Four bosons around a charge 26 in a plasma of screening length 25/13

In atomic units and in the continuum, four bosons around a fixed nucleus have H = Σ (pᵢ²/2 − 26y(rᵢ)) + Σ y(rᵢⱼ), with y = e^(−0.52r)/r and six pairs. Bound the lowest energy E.

Final and intermediate bounds are rounded outwards (lower ones down, upper ones up). Gaps come from the printed bounds.

1. Hulthén's potential. The s levels of Hulthén's −26δ/(e^(δr) − 1) are −(26/k − kδ/2)₊²/2, for k = 1, 2, …. The same formula with k > ℓ bounds the others, as lowering the centrifugal 1/r² to δ²/(4 sinh²(δr/2)) keeps it solvable. With δ = 0.52 that potential lies below −26y, so without repulsion E ≥ −4·25.74²/2 ≥ −1325.1.
δ = 1.04 fits better: with x = 0.52r, y exceeds δ/(e^(δr) − 1) by 0.52e^(−x)(1/x − 1/sinh x) ≤ 0.52x·e^(−x)/6 < 0.52/16. That costs at most 0.85 a particle, and E ≥ −4·(25.48²/2 + 0.85) ≥ −1301.9.

2. Bazley's projection. That potential's ground state is (e^(−25.48r) − e^(−26.52r))/r, at −324.6152, and everything else lies at least 253.0944 higher. In it
⟨e^(0.52r)⟩ = (1/50.44 − 2/51.48 + 1/52.52)/(1/50.96 − 2/52 + 1/53.04) ≤ 1.031,
⟨r·e^(0.52r)⟩ = (1/50.44² − 2/51.48² + 1/52.52²)/(1/50.96 − 2/52 + 1/53.04) ≤ 0.06008.
As 1/y(r₁₂) ≤ (r₁ + r₂)e^(0.52(r₁ + r₂)), Cauchy–Schwarz makes y(r₁₂) at least 1/(2·1.031·0.06008) ≥ 8.072 times the projector on two such orbitals. With n particles in the orbital, the extra energy is at least 6·8.072 (n = 4), 3·8.072 + 253.0944 (n = 3), 8.072 + 2·253.0944 (n = 2), 3·253.0944 (n = 1) or 4·253.0944 (n = 0). So E ≥ −1301.9 + 6·8.072 ≥ −1253.5.

3. Trial states. In e^(−26r), ⟨y(r)⟩ = 4·26³/52.52² ≥ 25.4876. The distance u = r₁₂ has the density (8788u² + 456976u³ + 23762752u⁴/3)e^(−52u), so ⟨y(r₁₂)⟩ = 26³/(2·52.52²) + 2·26⁴/52.52³ + 4·26⁵/52.52⁴ ≤ 15.742. Hence E ≤ 4·(26²/2 − 26·25.4876) + 6·15.742 ≤ −1204.2.
In e^(−25r), ⟨y(r)⟩ = 4·25³/50.52² ≥ 24.4880 and ⟨y(r₁₂)⟩ = 25³/(2·50.52²) + 2·25⁴/50.52³ + 4·25⁵/50.52⁴ ≤ 15.117. Hence E ≤ 4·(25²/2 − 26·24.4880) + 6·15.117 ≤ −1206.0.

Result: −1253.5 ≤ E ≤ −1206.0. Relative to the trial state's total binding, 1206.0, the gaps are 9.9% (δ = 0.52), 8.0% (δ = 1.04) and 3.9% (Bazley). With one particle fewer the energy is at least −3·(324.6152 + 0.85) + 3·8.072 ≥ −952.2, so the last one is bound by at least 253.8.

Second case. Four bosons around a fixed nucleus have H = Σ (pᵢ²/2 − 26y(rᵢ)) + Σ y(rᵢⱼ), with y = e^(−1.3r)/r and six pairs.

1. Hulthén's potential. With δ = 1.3 that potential lies below −26y, so without repulsion E ≥ −4·25.35²/2 ≥ −1285.3.
δ = 2.6 fits better: with x = 1.3r, y exceeds δ/(e^(δr) − 1) by 1.3e^(−x)(1/x − 1/sinh x) ≤ 1.3x·e^(−x)/6 < 1.3/16. That costs at most 2.12 a particle, and E ≥ −4·(24.7²/2 + 2.12) ≥ −1228.7.

2. Bazley's projection. That potential's ground state is (e^(−24.7r) − e^(−27.3r))/r, at −305.045, and everything else lies at least 250.965 higher. In it
⟨e^(1.3r)⟩ = (1/48.1 − 2/50.7 + 1/53.3)/(1/49.4 − 2/52 + 1/54.6) ≤ 1.080,
⟨r·e^(1.3r)⟩ = (1/48.1² − 2/50.7² + 1/53.3²)/(1/49.4 − 2/52 + 1/54.6) ≤ 0.06397.
As 1/y(r₁₂) ≤ (r₁ + r₂)e^(1.3(r₁ + r₂)), Cauchy–Schwarz makes y(r₁₂) at least 1/(2·1.080·0.06397) ≥ 7.237 times the projector on two such orbitals. With n particles in the orbital, the extra energy is at least 6·7.237 (n = 4), 3·7.237 + 250.965 (n = 3), 7.237 + 2·250.965 (n = 2), 3·250.965 (n = 1) or 4·250.965 (n = 0). So E ≥ −1228.7 + 6·7.237 ≥ −1185.3.

3. Trial states. In e^(−26r), ⟨y(r)⟩ = 4·26³/53.3² ≥ 24.7471. The distance u = r₁₂ has the density (8788u² + 456976u³ + 23762752u⁴/3)e^(−52u), so ⟨y(r₁₂)⟩ = 26³/(2·53.3²) + 2·26⁴/53.3³ + 4·26⁵/53.3⁴ ≤ 15.018. Hence E ≤ 4·(26²/2 − 26·24.7471) + 6·15.018 ≤ −1131.5.
In e^(−25r), ⟨y(r)⟩ = 4·25³/51.3² ≥ 23.7489 and ⟨y(r₁₂)⟩ = 25³/(2·51.3²) + 2·25⁴/51.3³ + 4·25⁵/51.3⁴ ≤ 14.396. Hence E ≤ 4·(25²/2 − 26·23.7489) + 6·14.396 ≤ −1133.5.

Result: −1185.3 ≤ E ≤ −1133.5. Relative to the trial state's total binding, 1133.5, the gaps are 13.4% (δ = 1.3), 8.4% (δ = 2.6) and 4.6% (Bazley). With one particle fewer the energy is at least −3·(305.045 + 2.12) + 3·7.237 ≥ −899.8, so the last one is bound by at least 233.7.

Third case. Four bosons around a fixed nucleus have H = Σ (pᵢ²/2 − 26y(rᵢ)) + Σ y(rᵢⱼ), with y = e^(−2.6r)/r and six pairs.

1. Hulthén's potential. With δ = 2.6 that potential lies below −26y, so without repulsion E ≥ −4·24.7²/2 ≥ −1220.2.
δ = 5.2 fits better: with x = 2.6r, y exceeds δ/(e^(δr) − 1) by 2.6e^(−x)(1/x − 1/sinh x) ≤ 2.6x·e^(−x)/6 < 2.6/16. That costs at most 4.23 a particle, and E ≥ −4·(23.4²/2 + 4.23) ≥ −1112.1.

2. Bazley's projection. That potential's ground state is (e^(−23.4r) − e^(−28.6r))/r, at −273.78, and everything else lies at least 243.36 higher. In it
⟨e^(2.6r)⟩ = (1/44.2 − 2/49.4 + 1/54.6)/(1/46.8 − 2/52 + 1/57.2) ≤ 1.168,
⟨r·e^(2.6r)⟩ = (1/44.2² − 2/49.4² + 1/54.6²)/(1/46.8 − 2/52 + 1/57.2) ≤ 0.07144.
As 1/y(r₁₂) ≤ (r₁ + r₂)e^(2.6(r₁ + r₂)), Cauchy–Schwarz makes y(r₁₂) at least 1/(2·1.168·0.07144) ≥ 5.992 times the projector on two such orbitals. With n particles in the orbital, the extra energy is at least 6·5.992 (n = 4), 3·5.992 + 243.36 (n = 3), 5.992 + 2·243.36 (n = 2), 3·243.36 (n = 1) or 4·243.36 (n = 0). So E ≥ −1112.1 + 6·5.992 ≥ −1076.2.

3. Trial states. In e^(−26r), ⟨y(r)⟩ = 4·26³/54.6² ≥ 23.5827. The distance u = r₁₂ has the density (8788u² + 456976u³ + 23762752u⁴/3)e^(−52u), so ⟨y(r₁₂)⟩ = 26³/(2·54.6²) + 2·26⁴/54.6³ + 4·26⁵/54.6⁴ ≤ 13.911. Hence E ≤ 4·(26²/2 − 26·23.5827) + 6·13.911 ≤ −1017.1.
In e^(−25r), ⟨y(r)⟩ = 4·25³/52.6² ≥ 22.5895 and ⟨y(r₁₂)⟩ = 25³/(2·52.6²) + 2·25⁴/52.6³ + 4·25⁵/52.6⁴ ≤ 13.295. Hence E ≤ 4·(25²/2 − 26·22.5895) + 6·13.295 ≤ −1019.5.

Result: −1076.2 ≤ E ≤ −1019.5. Relative to the trial state's total binding, 1019.5, the gaps are 19.7% (δ = 2.6), 9.1% (δ = 5.2) and 5.6% (Bazley). With one particle fewer the energy is at least −3·(273.78 + 4.23) + 3·5.992 ≥ −816.1, so the last one is bound by at least 203.4.